Effective mass along ∇y from the ground state's density, in a body-centred orthorhombic lattice with space group I2₁2₁2₁

In the infinite continuum, H = −∇² + (∇²√ρ)/√ρ has ground state √ρ, where

ρ = 1 − 0.7 C₁ − 0.5 C₂ − 0.25 C₃
C₁ = sin x cos y
C₂ = cos x sin z
C₃ = sin y cos z

The coordinates are the phases of the reciprocal basis vectors, in which ∇² = ∂x² + 1.5∂y² + 2∂z². For small k along ∇y the lowest band is φ|k|². Bound φ = m/m*, which is also a mean-field condensate's superfluid fraction at this density.

Bounds are rounded outwards (lower ones down, upper ones up). Percentages come from the printed numbers.

For periodic u, the state √ρ exp(iκ(y + u)) has energy κ²J, where J = ⟨ρ|∇(y + u)|²⟩ is a mean over the cell. The best u is exact to order κ², so φ = min J/1.5. Subdividing the cell proves 0.13 ≤ ρ ≤ 1.87, so φ ≥ 0.13. By Cauchy–Schwarz, any conserved current also gives a lower bound. A uniform one gives φ ≥ 1/⟨1/ρ⟩ ≥ 0.73, and straight streamlines (Leggett) the mean of each line's harmonic mean, φ ≥ 0.83. At fixed y, ρ averages to 1, so no u(y) improves on φ ≤ 1.

Any u has a residual r = ∇·ρ∇(y + u), and correcting it would lower J by exactly ⟨r (−∇·ρ∇)⁻¹ r⟩. Replacing ρ there by its extremes puts the minimum between J − R/0.13 and J − R/1.87, where R = ⟨r (−∇²)⁻¹ r⟩. These nine waves are needed, with −∇²f = tf:

wave | t | mean square
f₁ = sin x sin y | 2.5 | 1/4
f₂ = cos y cos z | 3.5 | 1/4
f₃ = sin x cos z | 3 | 1/4
f₄ = sin 2y | 6 | 1/2
f₅ = sin 2x sin y sin z | 7.5 | 1/8
f₆ = sin x cos 2y cos z | 9 | 1/8
f₇ = cos 2x sin 2y | 10 | 1/4
f₈ = cos x cos y sin 2z | 10.5 | 1/8
f₉ = sin 2y cos 2z | 14 | 1/4

∇y·∇C₁ = −1.5 f₁, ∇y·∇C₂ = 0 and ∇y·∇C₃ = 1.5 f₂. So u = 0 has r = 1.05 f₁ − 0.375 f₂ and R = 1.05²×(1/4)/2.5 + 0.375²×(1/4)/3.5 ≈ 0.1203, giving 0.383 ≤ φ ≤ 0.958, which gains nothing from below. Next vary u in f₁ and f₂.

−∇·(C₁∇f₁) = (3/4) f₄ − (5/4) f₇
−∇·(C₂∇f₁) = (7/4) f₅
−∇·(C₃∇f₁) = (1/2) f₃ − 2 f₆
−∇·(C₁∇f₂) = f₃ + (5/2) f₆
−∇·(C₂∇f₂) = (11/4) f₈
−∇·(C₃∇f₂) = (3/4) f₄ + (7/4) f₉

With coefficients c₁ and c₂, J = 1.5 − 0.525 c₁ + 0.1875 c₂ + 0.625 c₁² + 0.875 c₂². Near its minimum, u = 0.42 f₁ − 0.11 f₂ has J ≈ 1.3797 and
r = 0.01 f₂ − 0.0245 f₃ + 0.199875 f₄ + 0.3675 f₅ − 0.4025 f₆ − 0.3675 f₇ − 0.15125 f₈ − 0.048125 f₉.
Then R ≈ 0.0116 (its largest parts being 29% from f₇, 29% from f₄ and 19% from f₅), so 0.860 ≤ φ ≤ 0.916. The best u has the symmetry of ∇y·∇ρ, and all such waves up to a cutoff give:

symmetrized waves in u | J/1.5 ≤ | φ ≥ | φ ≤ | width/(1 − φ) | time
3 with t ≤ 3.5 | 0.920 | 0.860 | 0.916 | 62% | 10 ms
8 with t ≤ 9 | 0.914 | 0.890 | 0.913 | 25% | 2 ms
19 with t ≤ 17 | 0.9104 | 0.9057 | 0.9101 | 4.9% | 2 ms
44 with t ≤ 27 | 0.90970 | 0.90862 | 0.90962 | 1.1% | 2 ms
97 with t ≤ 47.5 | 0.90950 | 0.90934 | 0.90949 | 0.17% | 19 ms
216 with t ≤ 79.5 | 0.909468 | 0.909454 | 0.909467 | 0.014% | 14 ms
476 with t ≤ 134.5 | 0.90946426 | 0.90946354 | 0.90946421 | 0.00074% | 59 ms

So 1.09954849 ≤ m*/m ≤ 1.09954931. Second order in ρ − 1 gives 1 − 0.1203/1.5, which is provably too high, by about 11% of 1 − φ. Along ∇x, φ lies in [0.9215, 0.9216], so that direction is lighter. Along ∇z, φ lies in [0.9435, 0.9436], so that direction is lighter.

Changing the modulation gives:

ρ | second order | certified φ
1 − 0.35 C₁ − 0.25 C₂ − 0.125 C₃ | 0.9800 | [0.9794, 0.9795]
1 − 0.5 C₂ − 0.25 C₃ | 0.9933 | [0.9930, 0.9931]
1 − 0.7 C₁ − 0.25 C₃ | 0.9198 | [0.9122, 0.9123]
1 − 0.7 C₁ − 0.5 C₂ | 0.9265 | [0.9180, 0.9181]